Frustrating spins 1 on a 9-site fragment of the face-centred cubic lattice

All 9 sites have spin s = 1. H = Σ J Sᵢ·Sⱼ over 16 bonds:
J = 2 on 1–4, 1–6, 2–5, 3–7, 3–8, 5–9
J = 1 on 1–8, 5–7
J = x on 1–3, 2–7, 2–9, 3–5, 4–6, 4–8, 6–8, 7–9
As x rises from 0, bound the first point x* at which the ground state's total spin changes.

Bounds are rounded outwards (lower ones down, upper ones up), and the intercepts and slopes of the states' lines are rounded up. Percentages come from the printed bounds.

Write H = A + xB. For x ≤ 0, Lieb–Mattis applies to the sublattices {1,3,5} and {2,4,6,7,8,9}, of spins 3×1 = 3 and 6×1 = 6, so S = 3. Let E be the lowest energy with S = 3, and F that of the other 9 sectors. Certified diagonalization (0.5 s) gives, at x = 0:
S | multiplets | energy ≥ | slope ⟨B⟩ ≤
0 | 232 | −18.157 | 3.537
1 | 603 | −18.619 | 4.393
2 | 750 | −18.964 | 5.408
3 | 672 | −19.278 | 6.372
4 | 468 | −15.715 | 6.480
5 | 258 | −11.157 | 7.036
6 | 111 | −6.090 | 6.917
The 3 sectors left out have energy ≥ −0.052.

Split B into solvable pieces, with S(…) summing spins:
  0.5 S(2,7,9)² ≥ 0; likewise S(4,6,8)²
  S₃·S(1,5) ≥ −1×(2 + 1) = −3
Subtract the squares' s(s+1) terms, 3×2 = 6. So B ≥ −3 − 6 = −9. By Weyl, F ≥ −18.964 − 9x while E's state at x = 0 gives E ≤ −19.277 + 6.372x, so x* ≥ 0.313/15.372 ≥ 0.0203.

E and F are concave, so they lie above their chords and below their states' lines ⟨A⟩ + x⟨B⟩. The spin holds while one of E's lines is under F's chords, and has changed once one of F's lines is under E's chords. A coarse scan first finds the spin changed at x = 0.5, so start there.
x = 0.5: E ≥ −16.589 with line −18.547 + 3.918x, and F ≥ −18.028 (S = 1) with line −16.602 − 2.849x.
  −19.277 + 6.372x minus F's chord is −0.313 at 0 and 1.937 at 0.5, so x* ≥ 0.5×0.313/2.25 ≥ 0.069.
  −16.602 − 2.849x minus E's chord is 2.676 at 0 and −1.4375 at 0.5, so x* ≤ 0.5×2.676/4.1135 ≤ 0.33.
x = 0.2: E ≥ −18.064 with line −19.206 + 5.717x, and F ≥ −17.959 (S = 2) with line −18.879 + 4.604x.
  [0, 0.2] is safe: at worst, at 0.2, −18.062 < −17.959.
  −19.206 + 5.717x minus F's chord is −0.1036 at 0.2 and 1.6805 at 0.5, so x* ≥ 0.2 + 0.3×0.1036/1.7841 ≥ 0.217.
  −16.602 − 2.849x minus E's chord is 0.8922 at 0.2 and −1.4375 at 0.5, so x* ≤ 0.2 + 0.3×0.8922/2.3297 ≤ 0.315.
x = 0.25: E ≥ −17.784 with line −19.157 + 5.496x, and F ≥ −17.735 (S = 2) with line −18.825 + 4.366x.
  [0.2, 0.25] is safe: at worst, at 0.25, −17.783 < −17.735.
  −19.157 + 5.496x minus F's chord is −0.048 at 0.25 and 1.619 at 0.5, so x* ≥ 0.25 + 0.25×0.048/1.667 ≥ 0.257.
  −16.602 − 2.849x minus E's chord is 0.46975 at 0.25 and −1.4375 at 0.5, so x* ≤ 0.25 + 0.25×0.46975/1.90725 ≤ 0.312.
x = 0.35: E ≥ −17.259 with line −18.997 + 4.967x, and F ≥ −17.658 (S = 1) with line −16.942 − 2.043x.
  −19.157 + 5.496x minus F's chord is −0.048 at 0.25 and 0.4246 at 0.35, so x* ≥ 0.25 + 0.1×0.048/0.4726 ≥ 0.260.
  −16.942 − 2.043x minus E's chord is 0.33125 at 0.25 and −0.39805 at 0.35, so x* ≤ 0.25 + 0.1×0.33125/0.7293 ≤ 0.296.
x = 0.28: E ≥ −17.6204 with line −19.1184 + 5.3502x, and F ≥ −17.6056 (S = 2) with line −18.7857 + 4.2149x.
  [0.25, 0.28] is safe: at worst, at 0.28, −17.620 < −17.606.
  −19.1184 + 5.3502x minus F's chord is −0.014744 at 0.28 and 0.41217 at 0.35, so x* ≥ 0.28 + 0.07×0.014744/0.426914 ≥ 0.282.
  −16.942 − 2.043x minus E's chord is 0.10636 at 0.28 and −0.39805 at 0.35, so x* ≤ 0.28 + 0.07×0.10636/0.50441 ≤ 0.295.
x = 0.3: E ≥ −17.5145 with line −19.0884 + 5.2469x, and F ≥ −17.5687 (S = 0) with line −17.6404 + 0.2392x.
  −19.1184 + 5.3502x minus F's chord is −0.014744 at 0.28 and 0.05536 at 0.3, so x* ≥ 0.28 + 0.02×0.014744/0.070104 ≥ 0.2842.
  −17.6404 + 0.2392x minus E's chord is 0.046976 at 0.28 and −0.05414 at 0.3, so x* ≤ 0.28 + 0.02×0.046976/0.101116 ≤ 0.2893.
x = 0.287: E ≥ −17.5831 with line −19.1083 + 5.3146x, and F ≥ −17.5762 (S = 2) with line −18.7755 + 4.179x.
  [0.28, 0.287] is safe: at worst, at 0.287, −17.583 < −17.577.
  −19.1083 + 5.3146x minus F's chord is −0.0068098 at 0.287 and 0.05478 at 0.3, so x* ≥ 0.287 + 0.013×0.0068098/0.0615898 ≥ 0.2884.

So 0.2884 ≤ x* ≤ 0.2893. The width is 0.31% of the lower end, and Weyl's bound reached 7.0% of that end. To first order in x, S = 2 would cross at (−18.964 + 19.278)/(6.372 − 5.408) ≈ 0.326. Classical spins start to cant near 0.286. Further diagonalization finds a ground state with S = 0 at x = 0.29; S = 1 at x = 0.5, 1, 1.5 and 2; S = 0 at x = 3; S = 1 at x = 5 and 10.